Handy–Bessis bounds for the asymmetric double well x⁶ + 0.5x⁴ + 2x³ − 0.5x

A particle on the whole line has H = p² + V, with V = x⁶ + 0.5x⁴ + 2x³ − 0.5x and ħ = 2m = 1. V has a local minimum of −0.165 at x ≈ −0.844; a local minimum of −0.0926 at x ≈ 0.274; a local maximum of 0.101 at x ≈ −0.310. Bound the lowest level, E₀.

Bounds, including derived ones, are rounded outwards (lower ones down, upper ones up). Widths come from the printed numbers.

The lowest state has no node, so μₜ = ∫xᵗψ dx are the moments of a positive measure. For a test function h, (H − E)h = R with
  R = −h″ + (x⁶ + 0.5x⁴ + 2x³ − 0.5x − E)h.
At E = E₀, ∫Rψ dx = 0. Taking h = xᵗ gives
  μₜ₊₆ + 0.5μₜ₊₄ + 2μₜ₊₃ − 0.5μₜ₊₁ − Eμₜ − t(t − 1)μₜ₋₂ = 0
With μ₀ = 1, in terms of E, μ₁, μ₂, μ₃, μ₄ and μ₅,
  μ₆ = E + 0.5μ₁ − 2μ₃ − 0.5μ₄
  μ₇ = Eμ₁ + 0.5μ₂ − 2μ₄ − 0.5μ₅
  μ₈ = 2 − 0.5E − 0.25μ₁ + Eμ₂ + 1.5μ₃ + 0.25μ₄ − 2μ₅
  μ₉ = −2E + 5μ₁ − 0.5Eμ₁ − 0.25μ₂ + 4μ₃ + Eμ₃ + 2.5μ₄ + 0.25μ₅

Their Hankel matrix must be positive. For instance,
  μ₄μ₆ − μ₅² = Eμ₄ + 0.5μ₁μ₄ − 2μ₃μ₄ − 0.5μ₄² − μ₅² ≥ 0
Where that fails, some h has R > 0, which the integral above forbids at E₀. At E = 0.6,
  h = x⁴ + x³ − 7x² − 3x + 15
  h″ = 12x² + 6x − 14
  R = x¹⁰ + x⁹ − 6.5x⁸ − 0.5x⁷ + 13.5x⁶ − 16x⁵ + 0.4x⁴ + 32.9x³ − 6.3x² − 11.7x + 5
R is positive, with minimum 0.73 at x ≈ −0.908. As h > 0 too, the local energy E + R/h exceeds E, and E₀ > 0.6 (Barta).
At E = 1.7,
  h = x⁶ − 10x⁴ − 2x³ + 40x² + 6x − 50
  h″ = 30x⁴ − 120x² − 12x + 80
  R = x¹² − 9.5x¹⁰ + 35x⁸ − 15.5x⁷ − 35.7x⁶ + 88x⁵ − 25x⁴ − 116.6x³ + 49x² + 26.8x + 5
R is positive, with minimum 2.4 at x ≈ 1.03. Here h changes sign at x ≈ −1.54 and 1.39. Kept only where h < 0, so that hR < 0, the test function is a trial state of energy below E, so E₀ < 1.7.
The table has the best bounds found as more moments are used, each with an exactly checked h. Diagonalization guides the search for E. The interval's width is relative to the first excitation energy, E₁ − E₀ ≈ 3.28.

moments up to | matrix size | E₀ | width | seconds
x⁶ | 4 | ≥ −0.2 | — | 0.01
x⁸ | 5 | ≥ −0.2 | — | 0.01
x¹⁰ | 6 | ≥ 0.77 | — | 0.02
x¹² | 7 | [0.87, 1.53] | 0.20 | 0.02
x¹⁴ | 8 | [0.91, 1.30] | 0.12 | 0.03
x¹⁶ | 9 | [1.08, 1.22] | 0.043 | 0.03
x²⁰ | 11 | [1.142, 1.165] | 0.0070 | 0.05
x²⁴ | 13 | [1.1567, 1.1603] | 0.0011 | 0.07
x²⁸ | 15 | [1.15755, 1.15801] | 1.4×10⁻⁴ | 0.1
x³² | 17 | [1.157797, 1.157874] | 2.3×10⁻⁵ | 0.1
x⁴⁰ | 21 | [1.1578441, 1.15784548] | 4.2×10⁻⁷ | 0.3

Any positive factor may multiply both the measure and the test function, which changes the recursion. With moments up to x¹⁴, and factors scaled to the diagonalized state's size:

factor | E₀ | width
exp(−0.3x²) | [1.08, 1.27] | 0.058
exp(−0.8x²) | [1.10, 1.27] | 0.052
exp(−2x²) | [1.116, 1.28] | 0.050
exp(−0.2x⁴) | [1.118, 1.25] | 0.040
exp(−0.5x⁴) | ≤ 1.202 | —
exp(−x⁴) | ≤ 1.35 | —

With the factor exp(−0.2x⁴),
  R = −h″ + 1.6x³h′ + (0.36x⁶ + 0.5x⁴ + 2x³ + 2.4x² − 0.5x − E)h
  0.36μₜ₊₆ + 0.5μₜ₊₄ + 2μₜ₊₃ + 0.8(2t + 3)μₜ₊₂ − 0.5μₜ₊₁ − Eμₜ − t(t − 1)μₜ₋₂ = 0
At E = 1.1,
  h = x⁸ − x⁷ − 8x⁶ + 6x⁵ + 30x⁴ − 5x³ − 76x² − 25.4x + 137.5
  h′ = 8x⁷ − 7x⁶ − 48x⁵ + 30x⁴ + 120x³ − 15x² − 152x − 25.4
  h″ = 56x⁶ − 42x⁵ − 240x⁴ + 120x³ + 360x² − 30x − 152
  R = 0.36x¹⁴ − 0.36x¹³ − 2.38x¹² + 3.66x¹¹ + 20x¹⁰ − 28.9x⁹ − 96.96x⁸ + 115.856x⁷ + 215.3x⁶ − 180.3x⁵ − 198.15x⁴ + 96.9x³ + 66.3x² − 10.81x + 0.75
R is positive, with minimum 0.35 at x ≈ 0.0725. Also h > 0, so E₀ > 1.1.
At E = 1.34,
  h = x⁶ − 0.5x⁵ − 6x⁴ + 18x² + 6x − 29.7
  h′ = 6x⁵ − 2.5x⁴ − 24x³ + 36x + 6
  h″ = 30x⁴ − 10x³ − 72x² + 36
  R = 0.36x¹² − 0.18x¹¹ − 1.66x¹⁰ + 1.75x⁹ + 14.48x⁸ − 15.54x⁷ − 55.582x⁶ + 42.67x⁵ + 75.99x⁴ − 34.4x³ − 26.4x² + 6.81x + 3.798
R is positive, with minimum 0.37 at x ≈ −0.402. Here h changes sign at x ≈ −1.83 and 1.74, so E₀ < 1.34.

moments up to | E₀ with this factor | width | seconds
x⁶ | ≥ −0.1 | — | 0.01
x⁸ | [−0.1, 2.3] | 0.73 | 0.02
x¹⁰ | [0.87, 2.1] | 0.38 | 0.02
x¹² | [0.93, 1.29] | 0.11 | 0.03
x¹⁴ | [1.118, 1.25] | 0.040 | 0.03
x¹⁶ | [1.134, 1.171] | 0.011 | 0.04
x²⁰ | [1.1559, 1.1592] | 0.0010 | 0.06
x²⁴ | [1.15770, 1.15797] | 8.2×10⁻⁵ | 0.08
x²⁸ | [1.157834, 1.157855] | 6.4×10⁻⁶ | 0.1
x³² | [1.1578442, 1.1578459] | 5.2×10⁻⁷ | 0.2
x⁴⁰ | [1.15784504, 1.15784506] | 6.1×10⁻⁹ | 0.3

Perturbation theory about the oscillator 2.56x², whose lowest state is exp(−0.8x²), multiplies that state by 1 + h₁ + h₂ + …, with
  h₁ = (−28800x + 12027x² − 25600x³ − 19800x⁴ − 6400x⁶)/122880
Its partial sums, of the terms as rounded, compare with the best bounds on E₀ as follows.

order | energy term | sum | (sum − nearer bound)/(E₁ − E₀)
0 and 1 | 28759/20480 ≈ 1.404 | 1.404 | 0.075
2 | ≈ −1.012 | 0.392 | −0.23
3 | ≈ 7.415 | 7.807 | 2.0
4 | ≈ −102.920 | −95.113 | −29

Let E* be the lowest level for V = x⁶ + 0.25x⁴ + 2x³ − 0.5x. With test functions exp(−0.2x⁴) h,
  R = −h″ + 1.6x³h′ + (0.36x⁶ + 0.25x⁴ + 2x³ + 2.4x² − 0.5x − E)h
  0.36μₜ₊₆ + 0.25μₜ₊₄ + 2μₜ₊₃ + 0.8(2t + 3)μₜ₊₂ − 0.5μₜ₊₁ − Eμₜ − t(t − 1)μₜ₋₂ = 0
  μ₆ = (100E + 50μ₁ − 240μ₂ − 200μ₃ − 25μ₄)/36
  μ₇ = (100Eμ₁ + 50μ₂ − 400μ₃ − 200μ₄ − 25μ₅)/36
  μ₈ = (7200 − 2500E − 1250μ₁ + 6000μ₂ + 3600Eμ₂ + 6800μ₃ − 19535μ₄ − 7200μ₅)/1296
At E = 0.7,
  h = x⁴ − 5x² − 3x + 13.7
  h′ = 4x³ − 10x − 3
  h″ = 12x² − 10
  R = 0.36x¹⁰ − 1.55x⁸ + 0.92x⁷ + 12.482x⁶ − 11.25x⁵ − 31.275x⁴ + 17.9x³ + 25.88x² − 4.75x + 0.41
R is positive, with minimum 0.20 at x ≈ 0.0857. Also h > 0, so E* > 0.7.
At E = 1.3,
  h = x⁶ − 6x⁴ − x³ + 20x² + 9x − 37.7
  h′ = 6x⁵ − 24x³ − 3x² + 40x + 9
  h″ = 30x⁴ − 72x² − 6x + 40
  R = 0.36x¹² − 1.91x¹⁰ + 1.64x⁹ + 17.7x⁸ − 9.51x⁷ − 64.672x⁶ + 38.05x⁵ + 98.875x⁴ − 48.1x³ − 48.98x² + 13.15x + 9.01
R is positive, with minimum 0.31 at x ≈ −0.491. Here h changes sign at x ≈ −2.00 and 1.56, so E* < 1.3.
Moments up to x⁴⁰ put E* in [1.08494995, 1.08494997], and E* − E₀ in [−0.07289511, −0.07289507].